Moment hierarchy for a compass–Heisenberg-type model on the bond-decorated diamond lattice, K = (1, 1), J = −0.3

Spins 1/2 with Pauli matrices σ = (X, Y, Z) sit on the infinite diamond lattice with an extra site on every bond. Its 3D cell has six sites (A1, A2, B1 to B4), and B3(0,0,−1) is B3 shifted by (0,0,−1) cells. Each cell's eight bonds form two symmetry classes:
class 1, K₁ = 1: x-bonds A1–B1, A1–B2, A2–B3, A2–B4 (making three-site paths)
class 2, K₂ = 1: y-bonds A1–B3(0,0,−1), A1–B4(0,1,0); z-bonds A2–B1(−1,0,0), A2–B2 (making three-site paths)
H = Σ K σᵞᵢσᵞⱼ + J Σ σᵢ·σⱼ counts each bond once, with J = −0.3. Here γ is the bond's own axis. Bound the ground-state energy per site, e.

Bounds and proved ranges are rounded outwards (lower ends down, upper ends up). Gaps and percentages come from the printed numbers.

Let k₁, k₂ be the means of ⟨σᵞσᵞ⟩ over each class and c₁, c₂ those of ⟨σ·σ⟩ over each class. Then e = (2/3)k₁ + (2/3)k₂ − 0.2 c₁ − 0.2 c₂. A symmetry that permutes the bonds' axes permutes X, Y and Z with them, by a rotation that includes time reversal if the permutation is odd. One bond is diagonal in Bell states, with levels −0.1, −1.3, 0.7, 0.7. Term by term, e ≥ −(4/3) × 1.3 > −1.7334.

Any state bounds e from above. These repeat a unit along the given cell vectors, perhaps with commuting or disjoint gates on top, so that interval arithmetic can evaluate them on the infinite lattice.
optimized unit | repeated by | e ≤
six unentangled spins | (1,0,0) (0,1,0) (0,0,1) | −0.6666
six spins with 8 commuting gates exp(−iθSᶻSᶻ), one a bond, in local axes | (1,0,0) (0,1,0) (0,0,1) | −0.8470
one 16-site and one 8-site cluster | (1,0,0) (1,−2,0) (0,1,2) | −0.8079
one 12-site cluster joined by three 4-site gates | (1,0,1) (1,−1,−1) (0,1,0) | −0.8609

The matrix ⟨P†Q⟩ over any list of operators is positive semidefinite in every state. A ground state averaged over symmetries keeps its energy, so entries can be equated under translations and 8 point operations, and many vanish or coincide by spin symmetries and time reversal. Optimizing over the remaining entries, or moments, is a semidefinite program, whose dual certificate is verified in interval arithmetic. Lists are centred on A1 and B1, with 1 included, and reach is the sum of an operator's sites' distances from the centre, in bonds. For example, with A1, B1, B3(0,0,−1), B2 as sites 0 to 3, the matrix's real part includes
P \ Q | X₀ | X₁ | X₂ | iZ₀Y₂ | iZ₀Y₃
X₀ | 1 | k₁ | ⟨X₀X₂⟩ | k₂ | ⟨Y₀Y₃⟩
X₁ | k₁ | 1 | ⟨X₁X₂⟩ | 0 | 0
X₂ | ⟨X₀X₂⟩ | ⟨X₁X₂⟩ | 1 | −⟨Z₀Z₂⟩ | 0
iZ₀Y₂ | k₂ | 0 | −⟨Z₀Z₂⟩ | 1 | ⟨Y₂Y₃⟩
iZ₀Y₃ | ⟨Y₀Y₃⟩ | 0 | 0 | ⟨Y₂Y₃⟩ | 1

rung | operators added (how many at each centre) | moments | e ≥ | relative gap to −0.8609 | uncertified k₁, k₂, c₁, c₂ | seconds
1 | X, Y, Z to reach 1 (15+9); H's own bond strings to reach 1 (12+6) | 18 | −0.9542 | 11% | −0.60, −0.60, 0.39, 0.39 | <0.1
2 | X, Y, Z to reach 3 (63+45); H's own bond strings to reach 3 (24+24) | 243 | −0.9542 | 11% | −0.60, −0.60, 0.39, 0.39 | <0.1
3 | other Pauli strings on bonds to reach 3 (48+48) | 381 | −0.9120 | 5.9% | −0.63, −0.50, 0.22, 0.56 | 0.1
4 | products of spins two steps apart to reach 2 (90+63) | 861 | −0.8856 | 2.9% | −0.71, −0.45, −0.06, 0.62 | 0.7
5 | three-spin products to reach 2 (162+27) | 1059 | −0.8816 | 2.4% | −0.70, −0.45, −0.04, 0.62 | 1
6 | H's own bond strings to reach 5 (60+42); other Pauli strings on bonds to reach 7 (192+192); three-spin products to reach 3 (270+189) | 4005 | −0.8720 | 1.3% | −0.71, −0.43, −0.07, 0.63 | 20
Three-spin products live on connected triples.

Starting from rung 5's −0.8816, each group of operators is either dropped or extended by one shell, and the extensions' gains were used to choose rung 6:
operators | e ≥ if dropped | next reach (how many) | moments | e ≥ if extended
X, Y, Z | −0.8896 | 4 (99+99) | 1824 | −0.8806
H's own bond strings | −0.8817 | 5 (60+42) | 1599 | −0.8803
other Pauli strings on bonds | −0.8896 | 5 (120+84) | 1773 | −0.8768
products of spins two steps apart | −0.8904 | 4 (198+171) | 2808 | −0.8791
three-spin products | −0.8856 | 3 (270+189) | 1479 | −0.8760
Dropping products of spins two steps apart costs most, 0.0088 or 43% of that rung's gap. Of the extensions that were run, that of three-spin products gains most, 0.0056 or 27% of that rung's gap.

Rung 6 raises the −1.7334 found by hand to −0.8720, with a separate certificate that isn't printed. So −0.8720 ≤ e ≤ −0.8609, which is 0.1943 to 0.2054 below the unentangled state's −0.6666. Diagonalizing 12 sites with periods (1,0,1) (1,−1,−1) (0,1,0) gives an uncertified −0.8580, which the upper bound rules out for the infinite lattice. Minimizing and maximizing a mean under rung 5 and e ≤ −0.8609 bounds it too.
symmetry-averaged mean | rung 6, uncertified | best trial state | proved range
k₁ | −0.708 | −0.747 | −0.859 to −0.458
k₂ | −0.432 | −0.376 | −0.645 to −0.266
c₁ | −0.073 | −0.187 | not run
c₂ | 0.634 | 0.748 | 0.159 to 0.886

At other values of J, rung 5 and a state with commuting gates, its repeating unit and angles chosen afresh for each row, give these bounds, beside the rung's uncertified means:
J | e ≥ | e ≤ | relative gap | k₁ | k₂ | c₁ | c₂
−0.9 | −1.3125 | −1.2382 | 6.0% | −0.27 | −0.47 | 0.82 | 0.55
−0.7 | −1.1362 | −1.0762 | 5.6% | −0.30 | −0.51 | 0.81 | 0.47
−0.5 | −0.9791 | −0.9238 | 6.0% | −0.49 | −0.49 | 0.49 | 0.49
−0.1 | −0.8267 | −0.7901 | 4.6% | −0.70 | −0.52 | −0.29 | 0.48
0.1 | −0.9899 | −0.9449 | 4.8% | −0.70 | −0.53 | −1.08 | −1.49
0.5 | −1.7272 | −1.6609 | 4.0% | −0.71 | −0.46 | −1.32 | −1.52